The number of promoted electrons in triplet H₂CBe from energy bounds alone

H₂CBe is planar (yz), with C–Be in that order along the twofold axis z. It has C–H = 1.10 Å, C–Be = 1.66 Å and ∠HCBe = 125°. Ĥ is the Coulomb Hamiltonian of 8 electrons (4 more are frozen) in 8 orbitals: 3a₁² 1b₂² 4a₁² 1b₁¹ 5a₁¹ of Hartree–Fock (ROHF) in cc-pVDZ, and the lowest 3 of the 5 virtual combinations closest to the ANO-RCC-MB space. Its rounded integrals define a finite-basis problem, not the continuum one. Energies are in mEh, with totals counted from E(ROHF) = −53.582 Eh. The spin-averaged Fock levels are 3a₁ −871 (56% on C), 1b₂ −547 (55% on C), 4a₁ −486 (65% on C), 1b₁ −126 (85% on C), 5a₁ −103 (98% on Be), 2b₂ 134 (96% on Be), 2b₁ 206 (85% on Be) and 6a₁ 463 (45% on Be). Percentages are uncertified weights of orbitals on sets of like atoms and, below, of vectors in excitations i → a of the ROHF determinant (only the largest are listed).

ψ is the lowest of 592 ³B₁ states (in C₂v), and A is the number of promoted electrons, the total occupation of the orbitals that ROHF leaves empty. Operators are projected on these states. Enclose ⟨A⟩ in ψ from the concavity of the lowest energy of Ĥ + λA, using a sharp floor under the second level and these trial states, found anew at each λ in fixed orbitals: configuration interaction truncated by excitation rank. Bounds are rounded outwards. Widths are taken from the printed bounds; other table entries, intermediate steps and diagnostics use unrounded values.

As exceptions, the worked example's bounds on ⟨A⟩, its δ, each λ* and ratios quoted in the text come from the printed numbers. The Ritz bound U is rounded up, and Temple's L down.

The ROHF value is 0. A's spectrum lies between A₋ = 0 and A₊ = 6. With ψ as a trial state, the lowest ³B₁ level of Ĥ + λA obeys E₀(λ) ≤ E₀(0) + λ⟨A⟩. So ⟨A⟩ is enclosed by a Ritz bound U ≥ E₀(0) and Temple's L = E − σ²/(β − E) ≤ E₀(±λ), where E and σ are a trial state's mean energy and spread. β is the second level (at λ = 0, 56% 1b₁ → 2b₁) rounded down, and is proved by an untimed Cholesky factorization after lifting the lowest state. λ is in mEh.

CISDT (288 functions) has U = −17.424. At λ = 100, L = −14.5916 − 7.7548²/(248 + 14.5916) ≈ −14.821, so ⟨A⟩ ≥ (−14.821 + 17.424)/100 ≈ 0.026. At λ = −50, L = −19.4991 − 10.734²/(165 + 19.4991) ≈ −20.124, so ⟨A⟩ ≤ (−17.424 + 20.124)/50 ≈ 0.054.
λ | E | σ | β | L | ⟨A⟩
−200 | −42.149 | 34.7 | −4 | −73.783 | ≤ 0.282
−100 | −22.478 | 12.9 | 114 | −23.693 | ≤ 0.063
−50 | −19.499 | 10.7 | 165 | −20.124 | ≤ 0.054
−20 | −18.179 | 9.87 | 193 | −18.641 | ≤ 0.061
−10 | −17.791 | 9.63 | 201 | −18.215 | ≤ 0.080
0 | −17.424 | 9.40 | 209 | −17.815 | –
20 | −16.748 | 8.99 | 222 | −17.087 | ≥ 0.016
50 | −15.850 | 8.47 | 235 | −16.136 | ≥ 0.025
100 | −14.592 | 7.75 | 248 | −14.821 | ≥ 0.026
200 | −12.672 | 6.72 | 262 | −12.837 | ≥ 0.022
500 | −9.251 | 4.98 | 281 | −9.337 | ≥ 0.016

Summed over excited states, the uncertified curvature −E₀″(0) is χ = 2×0.0754²/260 (42% 4a₁ → 5a₁) + 2×0.0883²/440 (66% 4a₁ 5a₁ → 2b₂²) + 2×0.0692²/533 (52% 4a₁² → 1b₁ 2b₁) + 2×0.0532²/571 (46% 4a₁ 5a₁ → 2b₁²) + … ≈ 0.000196. If the uncertainty δ = U − L(0) = 0.391 and χ stayed constant, ±λ would give a width of 2δ/λ + χλ, which is least, 0.025, at λ* = √(0.782/0.000196) ≈ 63. Of the actual 0.028, rounding aside, about 48% comes from the errors of L, 48% from curvature and the rest from the error of U. Upper bounds E cannot replace L: doing so at λ = ±1 would claim [0.03556, 0.03576], and miss the true 0.03590.

For each trial space, trying round λ in a range set by λ*, the excitation gap and A's spread, and with the width in units of 0.0359, the distance from ROHF's 0 to the uncertified true 0.0359:
trial | dimension | ms each | δ | λ* | best λ tried | lower | upper | width
ROHF | 1 | <0.1 | 89 | 950 | 2000, −100 | A₋ | 1.7 | 47
CIS | 14 | 0.2 | 82 | 910 | 2000, −100 | A₋ | 1.5 | 42
CISD | 91 | 0.4 | 2.9 | 170 | 200, −100 | 0.01 | 0.13 | 3.3
CISDT | 288 | 4 | 0.39 | 63 | 100, −50 | 0.026 | 0.054 | 0.78
CISDTQ | 502 | 16 | 0.014 | 12 | ±10 | 0.0337 | 0.0385 | 0.13
CISDTQ5 | 582 | 22 | 3.0×10⁻⁵ | 0.55 | ±0.5 | 0.03579 | 0.03602 | 0.0064

From CISDT to CISDTQ5, δ shrinks 13000-fold and the width 120-fold. The largest changes of occupation from ROHF are 3a₁ −0.007, 4a₁ −0.018, 2b₂ +0.009, 2b₁ +0.014 and 6a₁ +0.013 (uncertified).

Varying C–Be, with new orbitals but λ kept near its best value above, CISDTQ5 gives:
C–Be | ROHF value | β − U | δ | λ | lower | upper
1.40 Å | 0 | 276 | 8.4×10⁻⁵ | ±1 | 0.02678 | 0.02708
1.66 Å | 0 | 226 | 3.0×10⁻⁵ | ±0.5 | 0.03579 | 0.03602
1.90 Å | 0 | 182 | 1.9×10⁻⁵ | ±0.5 | 0.05653 | 0.05681
2.20 Å | 0 | 130 | 1.2×10⁻⁵ | ±0.2 | 0.10386 | 0.10415

So ⟨A⟩ rises at each step from 1.40 Å to 2.20 Å.